Two bosons on a ring with a well

Two bosons (ħ = m = 1) move in the continuum on a ring of circumference 6, with −3 ≤ x ≤ 3, in the potential v(x) = −0.5χ[−0.5, 0.5], where χ is 1 on its interval and 0 elsewhere. They have the Rydberg-dressed repulsion w(r) = 2/[1 + (r/2)⁶] along the chord r = (6/π)|sin(πΔx/6)|. E is the lowest level without flux. What does a flux Φ of half a quantum do?

Bounds, including those on w and one-particle levels, are rounded outwards (lower ones down, upper ones up). Tabulated gaps come from the printed numbers.

The lowest one-particle levels are:
Φ | orbital | free wavenumber | energy to first order in v | certified at least
0 | 1 | 0 | 0 − 0.083 | −0.119
0 | 2, 3 | ±(1/3)π | 0.548 − 0.083 ± 0.069 | 0.411, 0.532
0 | 4, 5 | ±(2/3)π | 2.193 − 0.083 ± 0.034 | 2.086, 2.141
½ | 1, 2 | ±(1/6)π | 0.137 − 0.083 ± 0.080 | −0.053, 0.133
Dropping w gives E ≥ −2 × 0.119 = −0.238, and w ≥ w(6/π) ≥ 1.137 raises that to 0.899.

A preliminary trial state gives E ≤ 1.4. Bazley's inequality w ≥ P[P(w + c)⁻¹P]⁻¹P − c holds for any projection P and shift c > 0. If P keeps the orbital products with energy under the cutoff 1.4 + c, all others stay at or above 1.4, and a finite matrix gives the bound. For the orbitals (1,1) alone, ⟨w⟩ ≈ 1.735 would become 1/0.4576 − 0.5 ≈ 1.685 at c = 0.5. The cutoff 1.9 keeps six states and gives 1.388. The final trial state's main configurations in the first eight orbitals have these uncertified weights.
orbitals | energy | in that matrix's lowest state | in the final trial state
(1,1) | −2 × 0.119 = −0.238 | 0.8837 | 0.8864
(1,2) | −0.119 + 0.411 = 0.292 | 0.0530 | 0.0519
(2,2) | 2 × 0.411 = 0.822 | 0.0385 | 0.0370
(3,3) | 2 × 0.532 = 1.064 | 0.0247 | 0.0236
(4,4) | 2 × 2.086 = 4.172 | left out | 0.0005
(5,5) | 2 × 2.141 = 4.282 | left out | 0.0005
all others | – | 0.0001 | 0.0001

Rayleigh–Ritz gives upper bounds, and gaps are relative to w's effect, 1.63.
c | cutoff | states | lower | upper | gap | time
0.5 | 1.9 | 6 | 1.3882 | 1.3980 | 0.60% | 30 ms
3 | 4.4 | 15 | 1.39319 | 1.39331 | 0.0074% | 30 ms
10 | 11.4 | 38 | 1.3932405 | 1.3932492 | 0.00053% | 30 ms
At the fixed cutoff 4.4, c = 0.15 gives 1.393029, c = 1.5 gives 1.393146, c = 3 gives 1.393196 and c = 3.3 gives only the omitted states' 4.4 − 3.3 = 1.1. Altogether 1.3932405 ≤ E ≤ 1.3932492. Even without w, the enclosures of the orbital energies would leave a gap of 6.9×10⁻⁶.

The same method encloses the other state.
state | bound without w | main orbitals and weight | lower | upper | minus E
lowest level at Φ = ½ | −0.106 | (1,2), 93% | 1.6290438 | 1.6290492 | [0.2357946, 0.2358087]
The flux raises the ground state by between 0.2357946 and 0.2358087.

Other repulsions give:
w | ground state at Φ = 0 | at Φ = ½ | shift
0.2/[1 + (r/2)⁶] | [−0.06417, −0.06415] | [0.07998, 0.08000] | [0.14413, 0.14417]
0.5/[1 + (r/2)⁶] | [0.19075, 0.19076] | [0.35541, 0.35543] | [0.16465, 0.16468]
1/[1 + (r/2)⁶] | [0.60484, 0.60485] | [0.80664, 0.80665] | [0.20179, 0.20181]
3/[1 + (r/2)⁶] | [2.13684, 2.13686] | [2.35087, 2.35088] | [0.21401, 0.21404]